Blume–Capel model on the 1/5-depleted square lattice, with J₁, J₁′, J₂, h and D

The infinite 1/5-depleted square lattice consists of the integer points (x, y) with x + 2y not divisible by 5, with metric R² = x² + y². Each site has a spin S = 0 or ±1, and H = Σ J SᵢSⱼ + Σ D Sᵢ² − Σ h Sᵢ, counting each pair once, with couplings labelled by symmetry class.

class | R² | example | pairs per site
1 | 1 | (1,0) to (2,0) | 1
1′ | 1 | (0,1) to (1,1) | 1/2
2 | 2 | (1,0) to (0,1), ends share no class-1 neighbours | 1

Bound the ground-state energy per site, E₀, for (J₁, J₁′, J₂, h, D) = (3, 3, 2, 13, 1), (12, 7, 4, 15, 7), (6, −6, −5, 3, 7) and (5, 1, 2, 13, 1).

With spatial averages M = ⟨S⟩, Q = ⟨S²⟩ and C = ⟨SᵢSⱼ⟩, the energy per site is E = J₁C₁ + (1/2)J₁′C₁′ + J₂C₂ − hM + DQ. An inequality that holds in every state of a small cluster can be averaged over all the cluster's symmetry images. That makes it a linear constraint on these moments in any configuration, periodic or not. Below, a, b, c, … are the values on a cluster's sites, in order, and brackets give the classes of their pairs. Each step adds a constraint that the last optimum violates, and minimizes E again. The steps were picked from a wider search, with the final certificate known.

For (3, 3, 2, 13, 1), E = −13M + Q + 3C₁ + (3/2)C₁′ + 2C₂. Term by term, E ≥ −39/2 at the moments (M, Q, C₁, C₁′, C₂) = (1, 0, −1, −1, −1).
On the site a (1,0), the integer N = a has ⟨N⟩ = M and ⟨N²⟩ = Q, so N(N−1) ≥ 0 gives L₁ = −M + Q ≥ 0. It was −1 at the last optimum; now linear programming gives E ≥ −37/2 at (1, 1, −1, −1, −1).
On (1,0), (2,0) [in class 1], −a − b + ab ≥ −1 in all 3² states, so L₂ = 1 − 2M + C₁ ≥ 0. It was −2; now E ≥ −25/2 at (1, 1, 1, −1, −1).
On (1,0), (0,1) [in class 2], −a − b + ab ≥ −1 in all 3² states, so L₃ = 1 − 2M + C₂ ≥ 0. It was −2; now E ≥ −17/2 at (1, 1, 1, −1, 1).
On (0,1), (1,1) [in class 1′], −a − b + ab ≥ −1 in all 3² states, so L₄ = 1 − 2M + C₁′ ≥ 0. It was −2; now E ≥ −13/2 at (0, 0, −1, −1, −1).
On the right triangle a (1,0), b (0,1), c (1,1) [ac in class 1; bc in 1′; ab in 2], (a+b+c−1)(a+b+c−2) ≥ 0 gives L₅ = 2 − 9M + 3Q + 2C₁ + 2C₁′ + 2C₂ ≥ 0. It was −4; now E ≥ −35/6 at (2/3, 2/3, 1/3, 1/3, 1/3).
The certificate is E + 35/6 = (1/2)L₁ + (8/3)L₂ + (5/3)L₃ + (7/6)L₄ + (1/6)L₅, in which no term is negative. From above, a search of periodic cells suggests S = 0 where 2x − y ≡ 1, 4, 8, 12 mod 15; otherwise S = +1 (12-site cell). Per cell SᵢSⱼ sums to 4 over 12, 2 over 6 and 4 over 12 pairs, which matches the optimum, so E₀ = −35/6.
Relative to the ordering energy (a uniformly random configuration’s energy minus this one’s), 2/3 + 35/6 = 13/2, the gap went 210%, 195%, 103%, 41%, 10%, 0, and dropping one constraint reopens it to 5.1% (L₁), 43% (L₂), 26% (L₃), 18% (L₄) or 10% (L₅). For general couplings the multipliers are (h + D − 2J₁ − J₁′ − 2J₂)/2 on L₁, (J₁ − J₁′ − 2J₂ + h − D)/3 on L₂, (J₂ + h − 2J₁ − J₁′ − D)/3 on L₃, (J₁′ + 2h − 4J₁ − 4J₂ − 2D)/6 on L₄ and (2J₁ + J₁′ + 2J₂ − h + D)/6 on L₅. Varying J₁′ alone, the proof holds for 2 ≤ J₁′ ≤ 4. Below 2 the structure is beaten by S = +1 everywhere, with moments (1, 1, 1, 1, 1). Above 4 it is beaten by S = −1 where 2x − y ≡ 1, 4, 8, 12 mod 15; otherwise S = +1 (12-site cell), with moments (1/3, 1, −1/3, −1/3, −1/3).

For (12, 7, 4, 15, 7), E = −15M + 7Q + 12C₁ + (7/2)C₁′ + 4C₂. With L₁ to L₅, E ≥ −77/6 at (−4/9, 0, −1, −1, −1).
On the sites of L₂, (a+b)(a+b−1) ≥ 0 gives L₆ = −M + Q + C₁ ≥ 0. It was −5/9; now E ≥ −67/6 at (−1/6, 5/6, −1, −1, −1).
On the sites of L₅, (a+b+c)(a+b+c−1) ≥ 0 gives L₇ = −3M + 3Q + 2C₁ + 2C₁′ + 2C₂ ≥ 0. It was −3; now E ≥ −29/4 at (0, 1, −1, 1/2, −1).
On the sites of L₅, ab + ac + bc ≥ −1 in all 3³ states, so L₈ = 1 + C₁ + C₁′ + C₂ ≥ 0. It was −1/2; now E ≥ −37/6 at (1/6, 5/6, −2/3, 1/3, −2/3).
On the sites of L₅, −2a − b − c + 2a² + 2ab + 2ac + bc ≥ −1 in all 3³ states, so L₉ = 1 − 4M + 2Q + 2C₁ + C₁′ + 2C₂ ≥ 0. It was −1/3; now E ≥ −6 at (1/6, 5/6, −2/3, 0, −1/3).
The certificate is E + 6 = (7/2)L₂ + (9/2)L₆ + (1/2)L₇ + 2L₈ + (1/2)L₉. Take S = 0 where 2x − y ≡ 2, 8 mod 15; S = −1 for 3, 7, 11, 14; otherwise S = +1 (12-site cell). Per cell SᵢSⱼ sums to −8 over 12, 0 over 6 and −4 over 12 pairs, which matches the optimum, so E₀ = −6.
Relative to the ordering energy, 14/3 + 6 = 32/3, the gap went 64%, 48%, 12%, 1.6%, 0, and dropping one constraint reopens it to 11% (L₂), 23% (L₆), 2.3% (L₇), 9.4% (L₈) or 1.6% (L₉). The simpler choice of S = −1 where 2x − y ≡ 2, 3 mod 5; otherwise S = +1 (4-site cell) has moments (0, 1, −1, 1, −1), so the certificate's nonzero term is L₇ = 1, and it lies (1/2)·1 = 1/2 above the lower bound.

For (6, −6, −5, 3, 7), E = −3M + 7Q + 6C₁ − 3C₁′ − 5C₂. With L₁ to L₉, E ≥ −11 at (−1, 0, −1, 1, 1).
On the sites of L₄, (a−b)(a−b−1) ≥ 0 gives L₁₀ = Q − C₁′ ≥ 0. It was −1; now E ≥ −8 at (−1, 0, −1, 0, 1).
On the sites of L₂, (a+b)(a+b+1) ≥ 0 gives L₁₁ = M + Q + C₁ ≥ 0. It was −2; now E ≥ −7 at (0, 1, −1, 1, 1).
On the sites of L₅, (2a−b+c)(2a−b+c−1) ≥ 0 gives L₁₂ = −M + 3Q + 2C₁ − C₁′ − 2C₂ ≥ 0. It was −2; now E ≥ −2 at (0, 1, −1, 1, 0).
On the sites of L₅, −ab + ac − bc ≥ −1 in all 3³ states, so L₁₃ = 1 + C₁ − C₁′ − C₂ ≥ 0. It was −1; now E ≥ −1 at (2/5, 3/5, −1/5, 3/5, 1/5).
The certificate is E + 1 = L₆ + 2L₁₂ + L₁₃. Take S = −1 where x + y ≡ 0 mod 2; otherwise S = +1 (8-site cell). Per cell SᵢSⱼ sums to −8 over 8, −4 over 4 and 8 over 8 pairs, and the moments are (0, 1, −1, −1, 1), so E₀ = −1.
Relative to the ordering energy, 14/3 + 1 = 17/3, the gap went 176%, 124%, 106%, 18%, 0, and dropping one constraint reopens it to 5.4% (L₆), 71% (L₁₂) or 18% (L₁₃). The simpler choice of S = +1 where 2x − y ≡ 1, 4 mod 5; otherwise S = 0 (4-site cell) has moments (1/2, 1/2, 0, 1/2, 0), so the certificate's nonzero terms are L₁₂ = 1/2 and L₁₃ = 1/2, and it lies 2·(1/2) + 1/2 = 3/2 above the lower bound.

For (5, 1, 2, 13, 1), E = −13M + Q + 5C₁ + (1/2)C₁′ + 2C₂. With L₁ to L₁₃, E ≥ −47/8 at (3/8, 5/8, −1/4, 1/4, −1/4).
On the sites of L₅, −2a − b − 2c + a² + c² + ab + 2ac + bc ≥ −1 in all 3³ states, so L₁₄ = 1 − 5M + 2Q + 2C₁ + C₁′ + C₂ ≥ 0. It was −1/8; now E ≥ −35/6 at (1/3, 2/3, −1/3, 1/3, −1/3).
The certificate is E + 35/6 = 4L₂ + (4/3)L₃ + (1/6)L₉ + (1/3)L₁₄. Take S = −1 where 2x − y ≡ 1, 4, 8, 12 mod 15; otherwise S = +1 (12-site cell). Per cell SᵢSⱼ sums to −4 over 12, −2 over 6 and −4 over 12 pairs, and the moments are (1/3, 1, −1/3, −1/3, −1/3), so E₀ = −35/6.
Relative to the ordering energy, 2/3 + 35/6 = 13/2, the gap went 0.64%, 0, and dropping one constraint reopens it to 32% (L₂), 23% (L₃), 0.64% (L₉) or 0.64% (L₁₄). The simpler choice of S = +1 where 2x − y ≡ 1, 4 mod 5; otherwise S = 0 (4-site cell) has moments (1/2, 1/2, 0, 1/2, 0), so the certificate's nonzero term is L₉ = 1/2, and it lies (1/6)·(1/2) = 1/12 above the lower bound.

The searches whose results were kept took 0.2 s.